Hydrogen in a spherical cavity with a screening cloud: hypervirial bounds

In atomic units, H = −½∇² − 1/r + 0.25 − (1/432)r² acts in the 3D continuum region r < 6, with ψ = 0 at r = 6. The terms after the first two are the potential of a uniform cloud of charge −1 that fills the ball. Use moments of the density to locate E, the lowest level with ℓ = 3, and its force on the wall at r = R = 6, meaning −∂E/∂R at fixed potential. Levels are counted within that sector.

Bounds, including intermediate ones, are rounded outwards (lower ones down, upper ones up), and the e at which the search starts is rounded down. Gaps come from the printed numbers.

With r = 6x and e = 72E, u = r × (radial function) obeys −u″ + Qu = eu, where Q = 12/x² − 12/x + 18 − 6x². Let ∫u² dx = 1 and w = u′(1)². For g(0) = 0, the commutator with g∂ + ∂g gives ⟨Dg⟩ = g(1)w, where Dg = ½g‴ + 2(e − Q)g′ − Q′g. So
  g = x: w = 2e + 12⟨1/x⟩ − 36 + 24⟨x²⟩
  g = x²: w = 4e⟨x⟩ − 24⟨1/x⟩ + 36 − 72⟨x⟩ + 36⟨x³⟩
  g = x³: w = 6e⟨x²⟩ − 45 + 60⟨x⟩ − 108⟨x²⟩ + 48⟨x⁴⟩
  g = x⁴: w = 8e⟨x³⟩ − 60⟨x⟩ + 84⟨x²⟩ − 144⟨x³⟩ + 60⟨x⁵⟩
  g = x⁵: w = 10e⟨x⁴⟩ − 66⟨x²⟩ + 108⟨x³⟩ − 180⟨x⁴⟩ + 72⟨x⁶⟩
  g = x⁶: w = 12e⟨x⁵⟩ − 60⟨x³⟩ + 132⟨x⁴⟩ − 216⟨x⁵⟩ + 84⟨x⁷⟩
  g = x⁷: w = 14e⟨x⁶⟩ − 39⟨x⁴⟩ + 156⟨x⁵⟩ − 252⟨x⁶⟩ + 96⟨x⁸⟩
  g = x⁸: w = 16e⟨x⁷⟩ + 180⟨x⁶⟩ − 288⟨x⁷⟩ + 108⟨x⁹⟩
If Dg > 0 inside and g(1) ≤ 0, the two sides have opposite signs, so no level has that e. Dg is linear in e, so checking two energies excludes all between. The windows below are placed knowing the levels, from local-energy bounds.

The terms 0.25 − (1/432)r² are at least 1/6. Removing the wall at r = 6 lowers every level, to the Coulomb level n = 3 + 1 = 4, so E ≥ −1²/(2·4²) + 1/6 ≥ 0.1354. The search therefore starts at e = 9.

g = 2x − 5x² + 3x³ has g(1) = 0 and
  x·Dg = e(4x − 20x² + 18x³) + 144 − 387x + 540x² − 276x³ − 180x⁴ + 144x⁵.
At e = 9 that is 144 − 351x + 360x² − 114x³ − 180x⁴ + 144x⁵, which stays above 2.4 on 0 < x < 1, coming closest near x = 0.96.
At e = 27 that is 144 − 279x + 210x³ − 180x⁴ + 144x⁵, which stays above 0.56 on 0 < x < 1, coming closest near x = 0.75.
This excludes 9 ≤ e ≤ 27.

g = 7x − 54x² + 175x³ − 273x⁴ + 200x⁵ − 55x⁶ has g(1) = 0 and
  x·Dg = e(14x − 216x² + 1050x³ − 2184x⁴ + 2000x⁵ − 660x⁶) + 1380 − 10071x + 30768x² − 54864x³ + 62268x⁴ − 34860x⁵ − 4500x⁶ + 14400x⁷ − 4620x⁸.
At e = 27 that is 1380 − 9693x + 24936x² − 26514x³ + 3300x⁴ + 19140x⁵ − 22320x⁶ + 14400x⁷ − 4620x⁸, which stays above 0.8 on 0 < x < 1, coming closest near x = 0.45.
At e = 39 that is 1380 − 9525x + 22344x² − 13914x³ − 22908x⁴ + 43140x⁵ − 30240x⁶ + 14400x⁷ − 4620x⁸, which stays above 0.6 on 0 < x < 1, coming closest near x = 0.72.
This excludes 27 ≤ e ≤ 39.

g = 2x − 27x² + 156x³ − 488x⁴ + 872x⁵ − 883x⁶ + 470x⁷ − 102x⁸ has g(1) = 0 and
  x·Dg = e(4x − 108x² + 936x³ − 3904x⁴ + 8720x⁵ − 10596x⁶ + 6580x⁷ − 1632x⁸) + 672 − 8064x + 40584x² − 115344x³ + 216456x⁴ − 284358x⁵ + 234768x⁶ − 74016x⁷ − 44796x⁸ + 45120x⁹ − 11016x¹⁰.
At e = 60 that is 672 − 7824x + 34104x² − 59184x³ − 17784x⁴ + 238842x⁵ − 400992x⁶ + 320784x⁷ − 142716x⁸ + 45120x⁹ − 11016x¹⁰, which stays above 0.59 on 0 < x < 1, coming closest near x = 0.54.
At e = 71 that is 672 − 7780x + 32916x² − 48888x³ − 60728x⁴ + 334762x⁵ − 517548x⁶ + 393164x⁷ − 160668x⁸ + 45120x⁹ − 11016x¹⁰, which stays above 0.33 on 0 < x < 1, coming closest near x = 0.47.
This excludes 60 ≤ e ≤ 71.

Local-energy bounds show that the lowest level is the only one between e = 39 and 60, with the next Δ ≈ 56.0 higher. For each degree of g, linear programs extend chains of excluded windows inwards from those two values until the steps become small, each aimed part of the way to the known level and checked exactly. On what is left, any g with g(1) = 1 puts w between the extremes of Dg.
degree | new windows | e ≥ | e ≤ | gap/Δ | w ≥ | w ≤ | seconds
4 | 0 | 39 | 60 | 0.38 | 71 | 115 | 0.07
6 | 3 | 40 | 60 | 0.36 | 74 | 115 | 0.1
8 | 11 | 43.4 | 47.2 | 0.068 | 80.7 | 88.4 | 0.3
10 | 11 | 45.38 | 46.00 | 0.011 | 84.7 | 86.0 | 0.4
12 | 15 | 45.506 | 45.564 | 0.0010 | 84.93 | 85.05 | 0.6
14 | 14 | 45.5476 | 45.5514 | 6.8e-5 | 85.0172 | 85.0247 | 0.8
The best of these give 0.632605 ≤ E ≤ 0.632659, and the force w/(2R³) = w/432 lies between 0.196799 and 0.196817.

The eigenfunction has e ≈ 45.55, ⟨1/x⟩ ≈ 1.554, ⟨x⟩ ≈ 0.6728 and ⟨x²⟩ ≈ 0.4697 (uncertified), so the first relation reads w ≈ 91.10 + 18.65 − 36.00 + 11.27 ≈ 85.0.